Choosing N-representability conditions beyond P, Q and G: 7 electrons in 7 orbitals of the cyclohexadienyl radical with its C4–H10 bond stretched to 2.30 Å

The cyclohexadienyl radical (C₆H₇, SMILES C1=C[CH]C=CC1, with its heavy atoms numbered from the left), with its C4–H10 bond stretched from 1.08 to 2.30 Å. Bond lengths in Å: C3–C4 1.40; C4–C5 1.36. We keep 7 electrons in 7 localized ROHF/6-31G orbitals of the doublet, and freeze the other 36. Filled in the mean field: 1 = σ(C3–C4), 2 = σ(C4–H10), 3 = π(C4–C5). Half filled: 4 = p(C1) − p(C3) + p(C5). Empty: 5 = π*(C4–C5), 6 = σ*(C4–H10), 7 = σ*(C3–C4).

H = Σ h_pq E_pq + ½ Σ (pq|rs)(E_pq E_rs − δ_qr E_ps), where E_pq = a_p†a_q + b_p†b_q, and a and b annihilate up and down electrons. Our bounds are for this finite model, defined by these rounded integrals, with h_pq = h_qp, (pq|rs) = (qp|rs) = (rs|pq) and all others zero. Repulsion integrals under 15 were replaced by their mean field. All energies are in millihartree.
h11 = −3345, h22 = −2152, h33 = −2462, h44 = −1889, h55 = −2148, h66 = −2210, h77 = −2181, h12 = −33, h16 = −21, h17 = 172, h26 = −496, h27 = 70, h34 = 102, h35 = −371, h45 = −60, h67 = 51
(11|11) = 732, (11|22) = 312, (11|33) = 414, (11|44) = 363, (11|55) = 428, (11|66) = 381, (11|77) = 668, (22|22) = 436, (22|33) = 281, (22|44) = 194, (22|55) = 291, (22|66) = 444, (22|77) = 307, (33|33) = 420, (33|44) = 292, (33|55) = 433, (33|66) = 331, (33|77) = 405, (44|44) = 339, (44|55) = 301, (44|66) = 218, (44|77) = 369, (55|55) = 466, (55|66) = 350, (55|77) = 428, (66|66) = 494, (66|77) = 378, (77|77) = 662
(12|12) = 16, (13|13) = 35, (14|14) = 21, (15|15) = 23, (16|16) = 24, (17|17) = 150, (26|26) = 169, (34|34) = 56, (35|35) = 112, (37|37) = 17, (45|45) = 58, (47|47) = 17, (56|56) = 16, (57|57) = 27, (67|67) = 23
(11|12) = −16, (11|16) = −23, (11|26) = 134, (11|27) = −37, (11|34) = −61, (11|35) = 101, (11|45) = 48, (22|12) = 20, (22|16) = 22, (22|17) = −52, (22|26) = −16, (22|35) = 68, (33|17) = −56, (33|26) = 105, (33|34) = 33, (33|35) = 43, (33|45) = −31, (33|67) = 19, (44|17) = 51, (44|26) = 53, (44|27) = −17, (44|34) = −34, (44|35) = −15, (44|45) = 34, (55|17) = −65, (55|26) = 117, (55|34) = 37, (55|35) = 41, (55|45) = −36, (55|67) = 18, (66|12) = 19, (66|16) = 19, (66|17) = −80, (66|26) = 28, (66|35) = 92, (77|12) = −16, (77|16) = −20, (77|26) = 132, (77|27) = −32, (77|34) = −58, (77|35) = 92, (77|45) = 56
(12|16) = 19, (12|17) = −20, (13|14) = −20, (13|15) = 21, (13|57) = −28, (14|47) = 17, (14|57) = 15, (15|37) = −18, (15|57) = −19, (16|67) = −18, (17|26) = −43, (17|34) = −36, (17|35) = −59, (17|45) = 39, (26|35) = 47, (34|35) = −26, (34|45) = −54, (35|45) = 28

How cheaply can we bound the energy E of the lowest doublet to within 2? The variational 2-RDM (two-electron reduced density matrix) lower bound, or bootstrap, is a semidefinite program. Its unknowns are the one- and two-body moments (expectation values), and it minimizes ⟨H⟩ under conditions that the true state meets. The moments that it finds, the minimizer, need not be those of any state. They can be taken real, and averaged over spin rotations and the changes of orbitals' signs that leave H unchanged. For an open shell, averaging over rotations makes the program smaller but the bound weaker. We start with the sum rules ⟨N⟩ = 7, ⟨E_pq N⟩ = 7⟨E_pq⟩ and ⟨S²⟩ = ¾, and with ⟨O†O⟩ ≥ 0 for every O that removes two electrons (the P condition), adds two (Q) or moves one (G). At each step we try further conditions, going on to larger ones, up to a limit, if none gains much. We shortlist them by their results, and from that list keep the cheapest that meets the target, or else the cheapest that gains at least two thirds as much as the best.

For orbital 1, say, α1 = a1†a1, β1 = b1†b1, α1′ = 1 − α1, n1 = E11, m1 = 2 − n1, S1 is its spin, and z1 and s1 project on zero and single occupation. A configuration lists the number of electrons in each orbital. The upper bound comes from a truncated configuration-interaction (CI) trial state, here multireference CISD (up to two electrons moved from 2221000 or 2021020), at −10783.36. Its main configurations, with their weights rounded down, are 2221000 83.7%, 2021020 9.3%, 2211100 2.5%, 2201200 1.5%, 2011120 0.32%, 0221002 0.31%. We build several such states with the help of full CI, which is affordable here, and pick one with a small error. Full CI also guides the search, by showing how much is left to gain. Numbers are computed in floating point unless they are called proved. Proved bounds are rounded outwards. Unproved energies and gains can be off by 1 in their last digit, as we round them so that they add up. Working uses the printed numbers, an expectation value given without working uses the unrounded moments, and a 0 may be a small number rounded.

Step 1. P, Q and G give −10799.27, which leaves a gap of 15.91. We show a few of the moments, rounded, in units of 10⁻³. We mostly pick ones that differ a lot from the trial state's, or that a test below depends on.
moment | meaning | trial state | minimizer
z3 | π(C4–C5) empty | 19 | 39
m3n5 | holes in π(C4–C5) times electrons in π*(C4–C5) | 108 | 150
S2·S4 | spin correlation of σ(C4–H10) and orbital 4 | 0 | 46
S3·S4 | spin correlation of π(C4–C5) and orbital 4 | −17 | −35
S4·S5 | spin correlation of orbital 4 and π*(C4–C5) | −11 | −28
E53 | an electron from π(C4–C5) to π*(C4–C5) | −23 | −25
E62E53 | electrons from σ(C4–H10) to σ*(C4–H10) and from π(C4–C5) to π*(C4–C5) | −93 | −162
Against the trial state, the minimizer changes the terms of H that move no electrons by +22.4. Among the others, it saves most on moving an electron from π(C4–C5) to π*(C4–C5) (−7.1), then two electrons from σ(C4–H10) and π(C4–C5) to π*(C4–C5) and σ*(C4–H10) (−6.5), then a pair from σ(C3–C4) to σ*(C3–C4) (−4.6).

Erdahl's T1 condition is ⟨O†O + OO†⟩ ≥ 0 for any sum O of products of three annihilators. The three-body terms cancel. T2 is like T1, but for products of a creator followed by two annihilators. The negative eigenvalues of the whole T1 matrix, over spin orbitals, add up to −538 in those units, with most weight on products of the orbitals 345 (19%), 246 (17%), 256 (5%) and 167 (3%). Those of T2 add up to −2076, led by 2†24 (6%), 3†34 (5%), 5†45 (5%) and 3†35 (5%).

To find the numbered tests, we scan thousands of simple inequalities at the minimizer, and pick a few that it breaks, favouring short ones with a large estimated gain.

(1) W = 2 S3·S4 + S1·S3 vanishes unless π(C4–C5) has an unpaired electron. If only orbital 4 has one too, W ≥ −3/2, and if only 1 has, W ≥ −¾. If both have, W is ¾ in the quartet and −¾ ± ½√3 in the doublets. So, rounding down, W ≥ −(13/8) s3.
⟨(13/8) s3 + 2 S3·S4 + S1·S3⟩ = (13/8)(15) + 2(−35) + (−2) ≈ −48, which is impossible. The trial state gives 27.4. Mixing in 48/75.4 ≈ 64% of the trial state would repair it, so alone it can close at most that much of the gap.

(2) X = α4 + α5 − α3′ takes integer values, so X(X − 1) ≥ 0.
⟨½X(X − 1)⟩ = ⟨α3′ − α3′α4 − α3′α5 + α4α5⟩ = 46 − 40 − 37 + 10 = −21, which is impossible. The trial state gives 0.4.

T2′ extends T2 by letting each of its two squares add its own single annihilators, on any of the same orbitals, to O. Braces limit O to some orbitals. Three sets in braces give the orbitals for each of O's three factors. Doublet or quartet limits O to that spin. We can ask that a few orbitals have a positive reduced density matrix, with only the electron numbers and spins that the other orbitals can complete. Its higher moments are new unknowns, shared with any other condition on those orbitals.
A condition's cost is its number of Lagrange multipliers: one for an equation or inequality, and r(r + 1)/2 for each spin block with r rows, which makes 3724 for P, Q and G. Its least eigenvalue is that of its matrix at the current minimizer, in the moments' units, with a row for each distinct product of operators. Its gain is the rise in the bound when we add it and solve again. A density matrix has a row for each allowed state. Higher moments are chosen to make the least eigenvalue as large as possible, even where kept conditions share them.
To search for good orbitals for a type of condition, we estimate the gains of many choices, solve with up to three of the most promising, and list the best. Other candidates may just take the orbitals of a numbered test. In all we solve with 15 conditions, and list 9.
condition | cost | least eigenvalue | gain
(1) alone | 1 | – | 0.65
(2) alone | 1 | – | 2.69
density matrix of {3,4} | 15 | −4.5 | 0.84
(2) for every choice of orbitals | 35 | – | 2.80
density matrices of {1,3,4} and {3,4,5} | 210 | −1.8 | 5.33
quartet T1 on {1,3,4,5,6,7} | 210 | −21 | 3.59
(1) for every choice of orbitals | 210 | – | 1.09
T2′ on {3,5}†{3,5}{3,4,5} | 274 | −26 | 4.03
T1 on {3,5}{3,4,5}{1,3,5,7} | 281 | −21 | 4.84
We keep the density matrices of {1,3,4} and {3,4,5}, and the gap falls to 10.58.

Step 2. The unit is now 10⁻⁴.
moment | meaning | trial state | minimizer
z1 | σ(C3–C4) empty | 37 | 73
m1n6 | holes in σ(C3–C4) times electrons in σ*(C4–H10) | 39 | 256
S2·S4 | spin correlation of σ(C4–H10) and orbital 4 | −1 | 218
S5·S6 | spin correlation of π*(C4–C5) and σ*(C4–H10) | 1 | 74
E52E63 | electrons from σ(C4–H10) to π*(C4–C5) and from π(C4–C5) to σ*(C4–H10) | 501 | 928

The negative eigenvalues of T1 add up to −3116, led by 246 (17%), 167 (9%), 244 (8%) and 256 (6%). Those of T2 add up to −12194, led by 2†24 (5%), 6†46 (4%), 4†26 (4%) and 2†17 (3%).

(3) The spin of σ(C3–C4) can't pair fully with π(C4–C5) and σ*(C3–C4) at once. They have spin j ≤ 1, and its product with a spin ½ is at least −(j + 1)/2. So S1·(S3 + S7) ≥ −s1.
⟨s1 + S1·S3 + S1·S7⟩ = 63 + (−39) + (−37) = −13, which is impossible. The trial state gives 14.8.

(4) The spin of π*(C4–C5) can couple to σ*(C4–H10) only while that holds one electron, and S5·S6 is −¾ in a singlet and ¼ in a triplet. So S5·S6 ≤ ¼ s6.
⟨¼ s6 − S5·S6⟩ = ¼(83) − 74 ≈ −53, which is impossible. The trial state gives 14.6. So alone it can close at most 53/67.6 ≈ 78% of the gap.

(5) X = α6 + α7 − α1′ takes integer values, so X(X − 1) ≥ 0.
⟨½X(X − 1)⟩ = ⟨α1′ − α1′α6 − α1′α7 + α6α7⟩ = 105 − 65 − 99 + 22 = −37, which is impossible. The trial state gives 6.1.

We solve with 30 conditions, and list 12. From a long list like this one we also drop some at random, but never the best of all.
condition | cost | least eigenvalue | gain
(4) alone | 1 | – | 0.06
(5) for every choice of orbitals | 35 | – | 0.19
quartet T1 on {1,3,4,5,7} | 55 | −13 | 0.46
density matrix of {1,3,7} | 105 | −1.2 | 0.28
density matrix of {1,6,7} | 105 | −2.7 | 0.66
T1 on {1,2,6,7} | 220 | −50 | 1.19
T2′ on {2,6,7}†{1}{2,7} | 231 | −46 | 0.26
density matrices of {1,2,6}, {1,2,7}, {1,4,7} and {1,6,7} | 420 | −4.3 | 1.56
quartet T2 on {1,3,7}†{1,5,6,7}{2,5,6,7} | 465 | −23 | 1.14
T2 on {1,6,7}†{1,7}{3,4,5} | 837 | −50 | 1.93
T1 on {1,3,4,5,7} | 875 | −38 | 2.36
density matrix of {1,3,5,7} | 943 | −0.77 | 2.29
We keep T2 on {1,6,7}†{1,7}{3,4,5}, and the gap falls to 8.65.

Step 3.
moment | meaning | trial state | minimizer
m2n5 | holes in σ(C4–H10) times electrons in π*(C4–C5) | 192 | 650
n5n6 | electrons in π*(C4–C5) times electrons in σ*(C4–H10) | 191 | 672
S2·S4 | spin correlation of σ(C4–H10) and orbital 4 | −1 | 134
S4·S6 | spin correlation of orbital 4 and σ*(C4–H10) | 0 | −142
E62E53 | electrons from σ(C4–H10) to σ*(C4–H10) and from π(C4–C5) to π*(C4–C5) | −927 | −1362

The negative eigenvalues of T1 add up to −2713, led by 246 (13%), 244 (9%), 167 (9%) and 256 (8%). Those of T2 add up to −10863, led by 2†24 (4%), 4†26 (3%), 6†26 (3%) and 2†17 (3%).

(6) This tests the spins and occupations of σ(C4–H10), π*(C4–C5) and σ*(C4–H10) with the T2 operators u = a5†a2a6 and v = b5†a2b6, writing (u,v) for ⟨u†v + vu†⟩.
(u,u) = ⟨α2α5′α6 + α2′α5α6′⟩ = ⟨α6 + α2′α5 − α2′α6 − α5α6⟩ = 1091 + 174 − 1070 − 200 = −5, which is already impossible
(v,v) = ⟨α2β5′β6 + α2′β5β6′⟩ = ⟨β6 + α2′β5 − α2′β6 − β5β6⟩ = 1091 + 151 − 1049 − 200 = −7, which is already impossible
(u,v) = ⟨a5†b6†b5a6⟩ = −65
For O = u + v, (O,O) = −5 + (−7) + 2(−65) = −142, which is impossible. The trial state gives 26.2.

(7) This tests the spins and occupations of σ(C4–H10), π*(C4–C5) and σ*(C4–H10) with the T1 operators u = a2a5b6 and v = a2b5a6.
(u,u) = ⟨α2α5β6 + α2′α5′β6′⟩ = ⟨α2′ − α2′α5 − α2′β6 + α5β6⟩ = 1080 − 174 − 1049 + 136 = −7, which is already impossible
(v,v) = ⟨α2β5α6 + α2′β5′α6′⟩ = ⟨α2′ − α2′β5 − α2′α6 + β5α6⟩ = 1080 − 151 − 1070 + 136 = −5, which is already impossible
(u,v) = ⟨−a5†b6†b5a6⟩ = 65
For O = u − v, (O,O) = −7 + (−5) − 2(65) = −142, which is impossible. The trial state gives 35.

Occupation probabilities are only the diagonal of a density matrix: each pattern of up and down electrons on the orbitals gets a nonnegative probability.
We solve with 17 conditions, and list 10.
condition | cost | least eigenvalue | gain
T2 on {5}†{2}{6} | 4 | −71 | 0.13
occupation probabilities of {1,2,7} | 36 | −1.4 | 0.05
T1 on {2,5,6} | 37 | −80 | 0.20
(7) for every choice of orbitals | 105 | – | 0.14
density matrices of {1,2,7}, {1,5,6}, {2,5,6} and {5,6,7} | 420 | −10 | 0.55
quartet T1 | 630 | −33 | 0.56
T1 on {1,3,4,5,7} | 875 | −26 | 1.17
density matrix of {1,5,6,7} | 943 | −2.4 | 1.56
T1 on {1,2,7}{3,6,7}{1,2,3,5,6} | 1602 | −92 | 2.00
T2′ on {2,5,6}†{1,6,7}{1,2,6,7} | 1711 | −85 | 0.77
We keep the density matrix of {1,5,6,7}, and the gap falls to 7.09.

Step 4.
moment | meaning | trial state | minimizer
m3n5 | holes in π(C4–C5) times electrons in π*(C4–C5) | 1081 | 1223
S2·S4 | spin correlation of σ(C4–H10) and orbital 4 | −1 | 153
S4·S6 | spin correlation of orbital 4 and σ*(C4–H10) | 0 | −141
E41E57 | electrons from σ(C3–C4) to orbital 4 and from σ*(C3–C4) to π*(C4–C5) | −4 | −66
E62E53 | electrons from σ(C4–H10) to σ*(C4–H10) and from π(C4–C5) to π*(C4–C5) | −927 | −1345
Against the trial state, the minimizer changes the terms of H that move no electrons by +13.2. Among the others, it saves most on moving two electrons from σ(C4–H10) and π(C4–C5) to π*(C4–C5) and σ*(C4–H10) (−3.9), then a pair from σ(C3–C4) to σ*(C3–C4) (−2.4), then two electrons from σ(C3–C4) and π(C4–C5) to π*(C4–C5) and σ*(C3–C4) (−2.4).

The negative eigenvalues of T1 add up to −2079, led by 246 (18%), 244 (8%), 236 (6%) and 267 (5%). Those of T2 add up to −8549, led by 2†24 (5%), 4†26 (5%), 6†46 (4%) and 2†26 (3%).

(8) This tests the amplitude for moving two electrons from σ(C3–C4) and σ*(C3–C4) to orbital 4 and π*(C4–C5) with the T1 operators u = a3a4a5 and v = a1a3a7.
(u,u) = ⟨α3α4α5 + α3′α4′α5′⟩ = ⟨α3′ − α3′α4 − α3′α5 + α4α5⟩ = 430 − 291 − 298 + 159 = 0
(v,v) = ⟨α1α3α7 + α1′α3′α7′⟩ = ⟨α7 + α1′α3′ − α1′α7 − α3′α7⟩ = 102 + 19 − 84 − 27 = 10
(u,v) = ⟨−a4†a5†a7a1⟩ = 14
For O = 2u − v, (O,O) = 4(0) + 10 − 4(14) = −46, which is impossible. The trial state gives 24.1.

We solve with 17 conditions, and list 10.
condition | cost | least eigenvalue | gain
(8) with any coefficients | 3 | −10 | 0.05
density matrices of {1,2,6}, {2,6,7} and {3,4,6} | 315 | −3.7 | 0.30
T2′ on {2,6}†{1,7}{2,6,7} | 520 | −21 | 0.13
quartet T1 | 630 | −16 | 0.31
density matrix of {1,2,6,7} | 943 | −1.1 | 1.02
T1 on {1,2,7}{1,5,6}{2,3,5,6,7} | 1602 | −39 | 0.80
T1 on {1,2,7}{3,6,7}{1,2,3,5,6} | 1602 | −42 | 0.76
T1 on {1,2,3,4,5,7} | 2695 | −110 | 1.34
T2′ on {1,2,6,7} | 2928 | −57 | 0.51
T1 on {1,2,3}{1,2,3,4,5,6}{2,3,4,5,6,7} | 4501 | −183 | 1.73
We keep T1 on {1,2,3,4,5,7}, and the gap falls to 5.75.

Step 5.
moment | meaning | trial state | minimizer
z2 | σ(C4–H10) empty | 1021 | 1048
S2·S4 | spin correlation of σ(C4–H10) and orbital 4 | −1 | 238
S4·S6 | spin correlation of orbital 4 and σ*(C4–H10) | 0 | −226
E71² | a pair from σ(C3–C4) to σ*(C3–C4) | −1140 | −1294
E62E53 | electrons from σ(C4–H10) to σ*(C4–H10) and from π(C4–C5) to π*(C4–C5) | −927 | −1334

The negative eigenvalues of T1 add up to −1253, led by 246 (41%), 256 (8%), 236 (7%) and 267 (5%). Those of T2 add up to −5339, led by 2†24 (12%), 4†26 (10%), 6†46 (9%) and 2†26 (4%).

(9) The spin of orbital 4 can couple to σ(C4–H10) only while that holds one electron. So S2·S4 ≤ ¼ s2.
⟨¼ s2 − S2·S4⟩ = ¼(60) − 238 = −223, which is impossible. The trial state gives 13.8.

We solve with 13 conditions, and list 11.
condition | cost | least eigenvalue | gain
(9) for every choice of orbitals | 42 | – | 0.02
density matrix of {1,2,6,7} | 943 | −1.1 | 0.77
density matrices of {1,2,6,7} and {2,3,5,6} | 1886 | −1.5 | 1.27
T2′ on {1,2,6,7} | 2928 | −54 | 0.42
T1 on {1,2,7}{1,2,5,6,7}{2,3,4,5,6,7} | 3646 | −259 | 0.78
T1 on {1,2,3}{1,2,3,4,5,6}{2,3,4,5,6,7} | 4501 | −259 | 0.73
quartet T2 on {1,2,5,6,7}†{1,3,4,5,6,7}{2,3,4,5,6,7} | 5565 | −127 | 0.54
T2′ on {1,2,3,6}†{1,2,5,6}{1,5,6,7} | 6280 | −75 | 0.70
all of T1 | 6958 | −262 | 1.12
T2′ on {1,2,4,6,7} | 10455 | −319 | 0.61
T2 on {1,2,3,5,6,7}†{1,2,3,5,6}{1,2,3,5,6,7} | 26250 | −79 | 1.42
We keep the density matrices of {1,2,6,7} and {2,3,5,6}, and the gap falls to 4.48.

Step 6. The unit is now 10⁻⁵.
moment | meaning | trial state | minimizer
m3 | holes in π(C4–C5) | 7586 | 8338
m1n7 | holes in σ(C3–C4) times electrons in σ*(C3–C4) | 1985 | 2536
m3n5 | holes in π(C4–C5) times electrons in π*(C4–C5) | 10813 | 11759
S4·S6 | spin correlation of orbital 4 and σ*(C4–H10) | 5 | 480
E71² | a pair from σ(C3–C4) to σ*(C3–C4) | −11404 | −12669

The negative eigenvalues of T1 add up to −5018, led by 246 (22%), 345 (11%), 256 (9%) and 137 (9%). Those of T2 add up to −18519, led by 6†46 (7%), 4†26 (7%), 3†26 (6%) and 6†36 (3%).

(10) X = α4 + α5 + α7 − α1′ − α3′ takes integer values, so X(X − 1) ≥ 0.
⟨½X(X − 1)⟩ = ⟨α1′ + α3′ + α1′α3′ − α1′α4 − α1′α5 − α1′α7 − α3′α4 − α3′α5 − α3′α7 + α4α5 + α4α7 + α5α7⟩ = 861 + 4169 + 105 − 492 − 208 − 754 − 2863 − 2824 − 192 + 1543 + 459 + 129 = −67, which is impossible. The trial state gives 38. So alone it can close at most 67/105 ≈ 64% of the gap.

We solve with 10 conditions, and list 9.
condition | cost | least eigenvalue | gain
(10) alone | 1 | – | 0.07
quartet T1 | 630 | −100 | 0.15
density matrix of {1,4,6,7} | 943 | −13 | 0.19
all of T1 | 6958 | −596 | 0.58
T2′ on {1,2,4,5,7}†{1,3,7}{1,2,3,4,5,6,7} | 18960 | −153 | 0.88
T2 on {1,2,3,5,6,7}†{1,2,3,5,6}{1,2,3,5,6,7} | 26250 | −123 | 0.38
T2′ on {1,2,3,4,5,6,7}†{1,2,5}{2,3,4,6,7} | 28504 | −625 | 0.38
T2′ on {1,2,3,5,6,7} | 30201 | −240 | 0.75
T2 on {1,2,3,4,5,6,7}†{1,3,5,7}{1,2,3,4,5,6,7} | 47341 | −293 | 1.10
We keep T2′ on {1,2,4,5,7}†{1,3,7}{1,2,3,4,5,6,7}, and the gap falls to 3.60.

Step 7. The unit is now 10⁻⁴.
moment | meaning | trial state | minimizer
n5 | electrons in π*(C4–C5) | 756 | 836
S4·S6 | spin correlation of orbital 4 and σ*(C4–H10) | 0 | 33
E71² | a pair from σ(C3–C4) to σ*(C3–C4) | −1140 | −1243
E43E67 | electrons from π(C4–C5) to orbital 4 and from σ*(C3–C4) to σ*(C4–H10) | 14 | 72
E62E53 | electrons from σ(C4–H10) to σ*(C4–H10) and from π(C4–C5) to π*(C4–C5) | −927 | −1129
Against the trial state, the minimizer changes the terms of H that move no electrons by +7.6. Among the others, it saves most on moving two electrons from σ(C4–H10) and π(C4–C5) to π*(C4–C5) and σ*(C4–H10) (−1.9), then a pair from σ(C3–C4) to σ*(C3–C4) (−1.5), then an electron from π(C4–C5) to π*(C4–C5) (−1.4).

The negative eigenvalues of T1 add up to −388, led by 246 (24%), 345 (15%), 256 (11%) and 236 (9%).

(11) This tests the amplitude for moving an electron from σ*(C4–H10) to σ*(C3–C4) with the T1 operators u = a2b4a6, v = a2b3a7 and w = a2b4a7.
(u,u) = ⟨α2β4α6 + α2′β4′α6′⟩ = ⟨α2′ − α2′β4 − α2′α6 + β4α6⟩ = 1050 − 525 − 1039 + 512 = −2, which is already impossible
(v,v) = ⟨α2β3α7 + α2′β3′α7′⟩ = ⟨α7 + α2′β3′ − α2′α7 − β3′α7⟩ = 87 + 50 − 20 − 19 = 98
(w,w) = ⟨α2β4α7 + α2′β4′α7′⟩ = ⟨α2′ − α2′β4 − α2′α7 + β4α7⟩ = 1050 − 525 − 20 + 42 = 547
(u,v) = ⟨a6†b4†b3a7⟩ = 22
(u,w) = ⟨−a7†a6α2′ + a7†a6β4⟩ = −(−86) + (−34) = 52
(v,w) = ⟨−b4†b3α2′ + b4†b3α7⟩ = −(−20) + 2 = 22
For O = 13u − 2v − w, (O,O) = 169(−2) + 4(98) + 547 − 52(22) − 26(52) + 4(22) = −1807, which is impossible. The trial state gives 613. So alone it can close at most 1807/2420 ≈ 75% of the gap.

We solve with 9 conditions, and list 6.
condition | cost | least eigenvalue | gain
(11) alone | 1 | – | 0.03
(11) with any coefficients | 6 | −11 | 0.03
occupation probabilities of {2,4,6} | 36 | −0.14 | 0.00
density matrices of {1,4,6}, {2,4,6}, {3,4,6} and {4,6,7} | 420 | −2.7 | 0.02
density matrix of {2,4,6,7} | 943 | −0.75 | 0.07
all of T1 | 6958 | −61 | 0.26
We keep all of T1, and the gap falls to 3.34.

In one more step we solve with 6 conditions, but the one that we would keep narrows the gap by under 1%. We stop without it.

These seven additions cost 32489, and fall short of the target. Leaving out each addition in turn would lose 0.01, 0.00, 0.09, 0.00, 0.59, 0.56 and 0.26. For comparison, P, Q and G would leave 5.12 with all of T1 at a cost of 6958, or 1.97 with all of T2′ at a cost of 74781.

For the member of the multiplet with Sz = S, which S₊ annihilates, instead of the average over rotations, P, Q and G alone would cost 10675 and leave an energy gap of 8.41.

For the conditions that we kept, the Lagrange multipliers write H as a constant plus terms with nonnegative expectation values (a sum-of-squares certificate, too long to print). Rounding them and the trial state, checking in exact arithmetic and rounding the result outwards proves −10786.70 ≤ E ≤ −10783.36.
Evaluating the certificate in the trial state shows where the remaining gap is, rounded so as to add up: 0.05 in P, 0.06 in Q, 1.45 in G, 0.03 in the density matrices of {1,3,4} and {3,4,5}, 0.04 in the density matrix of {1,5,6,7}, 0.36 in the density matrices of {1,2,6,7} and {2,3,5,6}, 0.89 in T2′ on {1,2,4,5,7}†{1,3,7}{1,2,3,4,5,6,7} and 0.46 in all of T1. The other conditions have under 0.01 each. Full CI gives −10784.89, so 1.53 of the gap is the trial state's own error.